A triangle in the magnetic field B = 6

The vertices are (0, 0), (5, 2) and (1, 2). Bound the lowest eigenvalue λ₁ of the continuum (−i∇ − A)², with curl A = B and hard walls.

Bounds, including that on |A|, are rounded outwards (lower ones down, upper ones up). Percentages come from the printed bounds.

The flux is 6×4/2π = 3.82 quanta. Take A = B(0.2x − 0.8y + 0.7, 0.2x − 0.2y + 0.1).

corner | A/B | squared
(0, 0) | (0.7, 0.1) | 0.5
(5, 2) | (0.1, 0.7) | 0.5
(1, 2) | (−0.7, −0.1) | 0.5

So |A| ≤ 0.708B, and by the triangle inequality no √λₙ moves faster than 0.708 per unit of B. If the bound so carried for level n exceeds Ritz value n − 1, Lehmann–Goerisch restores tight lower bounds below n. Each step thus spends at least one level. At B = 0, where Lehmann–Goerisch starts the chain from Liu's bound on a higher level, 8.0672 ≤ λ₁ ≤ 8.0674. Each row carries one bound to the next field, checks it against the Ritz value below it, and encloses λ₁ there.

at the old B | new B | carried bound | Ritz | λ₁
λ₂₅ ≥ 105.8 | 0.05 | (√105.8 − 0.0354)² ≥ 105.0 | λ₂₄ ≤ 102.1 | 8.067 to 8.068
λ₂₄ ≥ 99.37 | 0.1 | (√99.37 − 0.0354)² ≥ 98.66 | λ₂₃ ≤ 96.33 | 8.067 to 8.068
λ₂₂ ≥ 92.28 | 0.15 | (√92.28 − 0.0354)² ≥ 91.60 | λ₂₁ ≤ 90.54 | 8.068 to 8.069
λ₂₀ ≥ 86.85 | 0.2 | (√86.85 − 0.0354)² ≥ 86.19 | λ₁₉ ≤ 83.37 | 8.068 to 8.069
λ₁₉ ≥ 82.62 | 0.4 | (√82.62 − 0.1416)² ≥ 80.06 | λ₁₈ ≤ 77.96 | 8.073 to 8.074
λ₁₈ ≥ 77.23 | 0.45 | (√77.23 − 0.0354)² ≥ 76.60 | λ₁₇ ≤ 75.39 | 8.075 to 8.076
λ₁₆ ≥ 72.95 | 0.85 | (√72.95 − 0.2832)² ≥ 68.19 | λ₁₅ ≤ 67.03 | 8.095 to 8.096
λ₁₅ ≥ 66.61 | 1.05 | (√66.61 − 0.1416)² ≥ 64.31 | λ₁₄ ≤ 63.50 | 8.110 to 8.111
λ₁₄ ≥ 63.05 | 1.2 | (√63.05 − 0.1062)² ≥ 61.37 | λ₁₃ ≤ 60.56 | 8.123 to 8.124
λ₁₃ ≥ 60.26 | 1.6 | (√60.26 − 0.2832)² ≥ 55.94 | λ₁₂ ≤ 55.29 | 8.167 to 8.168
λ₁₂ ≥ 55.00 | 1.8 | (√55.00 − 0.1416)² ≥ 52.91 | λ₁₁ ≤ 52.32 | 8.193 to 8.194
λ₁₁ ≥ 52.06 | 2.05 | (√52.06 − 0.177)² ≥ 49.53 | λ₁₀ ≤ 48.85 | 8.231 to 8.232
λ₁₀ ≥ 48.72 | 2.4 | (√48.72 − 0.2478)² ≥ 45.32 | λ₉ ≤ 44.82 | 8.291 to 8.292
λ₉ ≥ 44.68 | 2.9 | (√44.68 − 0.354)² ≥ 40.07 | λ₈ ≤ 39.68 | 8.394 to 8.395
λ₈ ≥ 39.59 | 3.2 | (√39.59 − 0.2124)² ≥ 36.96 | λ₇ ≤ 36.77 | 8.464 to 8.465
λ₇ ≥ 36.63 | 3.85 | (√36.63 − 0.4602)² ≥ 31.27 | λ₆ ≤ 30.84 | 8.640 to 8.641
λ₆ ≥ 30.81 | 4.1 | (√30.81 − 0.177)² ≥ 28.87 | λ₅ ≤ 28.50 | 8.716 to 8.717
λ₅ ≥ 28.45 | 4.75 | (√28.45 − 0.4602)² ≥ 23.75 | λ₄ ≤ 23.61 | 8.935 to 8.936
λ₄ ≥ 23.55 | 5.5 | (√23.55 − 0.531)² ≥ 18.67 | λ₃ ≤ 18.37 | 9.224 to 9.225
λ₃ ≥ 18.35 | 6 | (√18.35 − 0.354)² ≥ 15.44 | λ₂ ≤ 13.65 | 9.43865 to 9.43882

After 20 steps with 601 quintic functions (5.7 s), 9.43865 ≤ λ₁ ≤ 9.43882, a width of 0.012% of the magnetic shift, which is about 9.43882 − 8.0672 = 1.37162. Also 13.64 ≤ λ₂ ≤ 13.65. The Landau bound λ₁ ≥ B reaches 64% of λ₁, and the diamagnetic bound, which is the field-free 8.0672, reaches 85%. Uncertified, the field-free state has the position covariance C ≈ [0.165, 0.0369; 0.0369, 0.0669], so its shift B² det C/tr C ≈ 1.50 in the best linear gauge is 1.09 times the true one.